Ising model on the Shastry–Sutherland lattice, with J₁, J₂, J₃, J₄, J₅ and J₈

The infinite Shastry–Sutherland lattice has sites (1,−2), (−2,−1), (2,1), (−1,2), repeated with periods (6,0) and (0,6), with metric R² = x² + y². Each site has a spin σ = ±1, and H = Σ J σᵢσⱼ, counting each pair once, with couplings labelled by symmetry class.

class | R² | example | pairs per site
1 | 8 | (4,−1) to (2,1) | 1/2
2 | 10 | (2,1) to (−1,2) | 2
3 | 20 | (−2,−1) to (2,1) | 1
4 | 32 | (1,−2) to (5,2) | 1/2
5 | 34 | (1,−2) to (−4,1) | 2
8 | 68 | (4,−1) to (−4,1) | 1

Bound the ground-state energy per site, E₀, for (J₁, J₂, J₃, J₄, J₅, J₈) = (6, 1, 3, 2, 1, −3) and (−20, 18, −14, 14, −3, 20).

With spatial averages C = ⟨σᵢσⱼ⟩, the energy per site is E = (1/2)J₁C₁ + 2J₂C₂ + J₃C₃ + (1/2)J₄C₄ + 2J₅C₅ + J₈C₈. An inequality that holds in every state of a small cluster can be averaged over all the cluster's symmetry images. That makes it a linear constraint on these moments in any configuration, periodic or not. Below, a, b, c, … are the values on a cluster's sites, in order, and brackets give the classes of their pairs. Each step adds a constraint that the last optimum violates, and minimizes E again. The steps were picked from a wider search, with the final certificate known.

For (6, 1, 3, 2, 1, −3), E = 3C₁ + 2C₂ + 3C₃ + C₄ + 2C₅ − 3C₈. Term by term, E ≥ −14 at the moments (C₁, C₂, C₃, C₄, C₅, C₈) = (−1, −1, −1, −1, −1, 1).
On the triangle a (−2,−1), b (2,1), c (1,4) [bc in class 2; ab in 3; ac in 5], ⟨(a+b+c)²⟩ = 3 + 2C₂ + 2C₃ + 2C₅ ≥ 1, as the sum is odd, so L₁ = 1 + C₂ + C₃ + C₅ ≥ 0. It was −2 at the last optimum; now linear programming gives E ≥ −10 at (−1, −1, −1, −1, 1, 1).
On the triangle a (1,−2), b (2,1), c (5,2) [ab, bc in 2; ac in 4], (a+b+c)² ≥ 1 gives L₂ = 1 + 2C₂ + C₄ ≥ 0. It was −2, but (−1, 0, −1, −1, 0, 1) still reaches −10.
On the parallelogram a (4,−1), b (−4,1), c (−2,−1), d (2,1) [bc, da in 1; cd in 3; ab in 8], one of a = b, b ≠ c, c ≠ d, d ≠ a must fail. Their failure rates obey (1 − C₈)/2 + 2(1 + C₁)/2 + (1 + C₃)/2 ≥ 1, or L₃ = 2 + 2C₁ + C₃ − C₈ ≥ 0. It was −2; now E ≥ −15/2 at (−1/2, 0, 0, −1, −1, 1).
On (−1,−4), (2,1), (1,4) [bc in 2; ab in 5; ac in 8], (a+b−c)² ≥ 1 gives L₄ = 1 − C₂ + C₅ − C₈ ≥ 0. It was −1; now E ≥ −7 at (0, 0, −1, −1, 0, 1).
On a (−4,1), b (4,−1), c (2,1), d (−2,5) [bc in 1; da in 3; cd in 4; ab in 8], one of a = b, b ≠ c, c ≠ d, d ≠ a must fail. Their failure rates obey (1 − C₈)/2 + (1 + C₁)/2 + (1 + C₄)/2 + (1 + C₃)/2 ≥ 1, or L₅ = 2 + C₁ + C₃ + C₄ − C₈ ≥ 0. It was −1; now E ≥ −20/3 at (−1/3, −1/3, −1/3, −1/3, −1/3, 1).
On a (1,−2), b (−2,−1), c (4,−1), d (−4,1), e (−1,2), f (1,4) [bd, ef in 1; ab, ac, be, de in 2; ae in 3; ad, bf, ce, cf, df in 5; af, bc in a further class 6, with R² = 36; cd in 8], ⟨(a+b−c+2d+e+f)²⟩ = 9 + 6C₁ + 6C₂ + 2C₃ + 6C₅ − 4C₈ ≥ 1, so L₆ = 4 + 3C₁ + 3C₂ + C₃ + 3C₅ − 2C₈ ≥ 0. It was −4/3; now E ≥ −44/7 at (−1/7, −3/7, −5/7, −1/7, 1/7, 1).
On (1,−2), (2,1), (−1,2) [ab, bc in 2; ac in 3], (a+b+c)² ≥ 1 gives L₇ = 1 + 2C₂ + C₃ ≥ 0. It was −4/7, but (−1/7, −1/7, −5/7, −1/7, −1/7, 1) still reaches −44/7.
On a (1,−2), b (−2,−1), c (4,−1), d (−4,1), e (2,1), f (−1,2), add these lines, whose means follow the arrows:
  2(bd + ce) → 4C₁
  2(ab + ae + bf + ef) + ac + df → 10C₂
  2(af + be) → 4C₃
  ad + cf → 2C₅
  −2cd → −2C₈
Over 2⁶ states the least sum is −6, so L₈ = 3 + 2C₁ + 5C₂ + 2C₃ + C₅ − C₈ ≥ 0. It was −4/7; now E ≥ −6 at (−1/3, 0, −2/3, −1/3, −1/3, 2/3).
The certificate is E + 6 = (1/2)L₁ + (1/2)L₃ + L₄ + L₅ + (1/2)L₈, in which no term is negative. From above, a search of periodic cells suggests σ = −1 only at (−2,−7), (4,−7), (−4,−5), (−1,−4), (1,−2), (7,−2), (4,−1), (10,−1), (−4,1), (2,1), (−7,2), (11,2), (−5,4), (1,4), (2,7), (5,8), with periods (12,12), (12,−12) (32-site cell). Per cell 8 of 16, 32 of 64, 32 of 32, 8 of 16, 32 of 64 and 0 of 32 pairs are antiparallel, and the moments are (0, 0, −1, 0, 0, 1), so E₀ = −6.
Relative to the ordering energy (a uniformly random configuration’s energy minus this one’s), 6, the gap went 133%, 67%, 67%, 25%, 17%, 11%, 4.8%, 4.8%, 0, and dropping one constraint reopens it to 3.7% (L₁), 11% (L₃), 4.8% (L₄), 17% (L₅) or 4.8% (L₈). The simpler choice of σ = −1 only where y ≡ 0, 1, 2, 7 mod 8 (16-site cell) has moments (0, 0, −1/2, −1, −1/2, 1/2), so the certificate's nonzero terms are L₃ = 1 and L₈ = 1, and it lies (1/2)·1 + (1/2)·1 = 1 above the lower bound.

For (−20, 18, −14, 14, −3, 20), E = −10C₁ + 36C₂ − 14C₃ + 7C₄ − 6C₅ + 20C₈. With L₁ to L₈, E ≥ −79 at (1, −1, 1, 1, 1, −1).
On (4,−1), (2,1), (−1,2) [ab in 1; bc in 2; ac in 5], (b+c−a)² ≥ 1 gives L₉ = 1 − C₁ + C₂ − C₅ ≥ 0. It was −2; now E ≥ −67 at (1, −1, 1, 1, −1, −1).
On the sites of L₄, (a+b+c)² ≥ 1 gives L₁₀ = 1 + C₂ + C₅ + C₈ ≥ 0. It was −2; now E ≥ −59 at (−1, −1, 1, 1, 1, −1).
On the sites of L₁, (b+c−a)² ≥ 1 gives L₁₁ = 1 + C₂ − C₃ − C₅ ≥ 0. It was −2; now E ≥ −51 at (1, 0, 1, −1, 0, −1).
On the parallelogram a (4,−1), b (2,1), c (−2,−1), d (−4,1) [ab, cd in 1; bc in 3; da in 8], one of a = b, b = c, c = d, d ≠ a must fail. Their failure rates obey 2(1 − C₁)/2 + (1 − C₃)/2 + (1 + C₈)/2 ≥ 1, or L₁₂ = 2 − 2C₁ − C₃ + C₈ ≥ 0. It was −2; now E ≥ −133/3 at (1/3, −1/3, 1/3, −1/3, 1/3, −1).
On (4,−1), (−4,1), (1,4) [ac, bc in 5; ab in 8], (a+b−c)² ≥ 1 gives L₁₃ = 1 − 2C₅ + C₈ ≥ 0. It was −2/3; now E ≥ −293/7 at (3/7, −3/7, 3/7, −1/7, 1/7, −5/7).
On a (−1,−4), b (1,−2), c (4,−1), d (−4,1), e (2,1), f (−1,2), g (1,4) [ab, ce, fg in 1; bc, be, df, ef, eg in 2; bf in 3; ac, ad, ae, bd, cf, cg, dg in 5; af, bg, de in 6; ag, cd in 8], ⟨(2a−b−2c−d+e+f+g)²⟩ = 13 − 6C₁ + 4C₂ − 2C₃ − 16C₅ + 8C₈ ≥ 1, so L₁₄ = 6 − 3C₁ + 2C₂ − C₃ − 8C₅ + 4C₈ ≥ 0. It was −4/7; now E ≥ −457/11 at (3/11, −3/11, 7/11, −5/11, 1/11, −9/11).
On (1,−2), (−1,2), (1,4) [bc in 1; ab in 3; ac in 6], (a−b+c)² ≥ 1 gives 1 − C₁ − C₃ + C₆ ≥ 0. On a (−1,−4), b (4,−1), c (−4,1), d (2,1), e (1,4) [bd in 1; de in 2; ab, ac, ad, be, ce in 5; cd in 6; ae, bc in 8], ⟨(a−b−c+d+e)²⟩ = 5 − 2C₁ + 2C₂ − 6C₅ + 4C₈ − 2C₆ ≥ 1, so 2 − C₁ + C₂ − 3C₅ + 2C₈ − C₆ ≥ 0. Adding these two cancels C₆ and leaves L₁₅ = 3 − 2C₁ + C₂ − C₃ − 3C₅ + 2C₈ ≥ 0. It was −4/11; now E ≥ −41 at (0, 0, 1, −1, 0, −1).
On a (1,−2), b (4,−1), c (−4,1), d (2,1), e (−1,2), f (5,2), g (1,4), k (−2,5), add:
  −eg → −C₁
  ab + ad + bf + df + ek + gk → 6C₂
  −(ae + ck) − 2fg → −4C₃
  af + dk → 2C₄
  −(bg + cg) → −2C₅
  bc → C₈
  ef − cd → 0, in class 6
Over 2⁸ states the least sum is −6, so L₁₆ = 6 − C₁ + 6C₂ − 4C₃ + 2C₄ − 2C₅ + C₈ ≥ 0. It was −1; now E ≥ −40 at (1/2, −1/2, 1/2, 0, 0, −1/2).
The certificate is E + 40 = 5L₂ + (45/4)L₁₀ + (11/2)L₁₁ + (5/4)L₁₂ + (13/4)L₁₅ + L₁₆. Take σ = −1 only at (1,−8), (−4,−5), (−1,−4), (5,−4), (1,−2), (7,−2), (−8,−1), (−2,−1), (−4,1), (2,1), (−7,2), (11,2), (−5,4), (−2,5), (4,5), (2,7), with periods (12,12), (12,−12) (32-site cell). Per cell 4 of 16, 48 of 64, 8 of 32, 8 of 16, 32 of 64 and 24 of 32 pairs are antiparallel, which matches the optimum, so E₀ = −40.
Relative to the ordering energy, 40, the gap went 98%, 68%, 48%, 28%, 11%, 4.6%, 3.9%, 2.5%, 0, and dropping one constraint reopens it to 4.1% (L₂), 32% (L₁₀), 1.3% (L₁₁), 3.0% (L₁₅) or 2.5% (L₁₆). Dropping just L₁₂ costs nothing. As C₄ = −L₂ − (3/4)L₁₀ − (7/2)L₁₁ − (3/4)L₁₂ + (1/4)L₁₅ + L₁₆, any configuration within ε of E₀ has −(7/11)ε ≤ C₄ ≤ ε.

The searches whose results were kept took 0.8 s.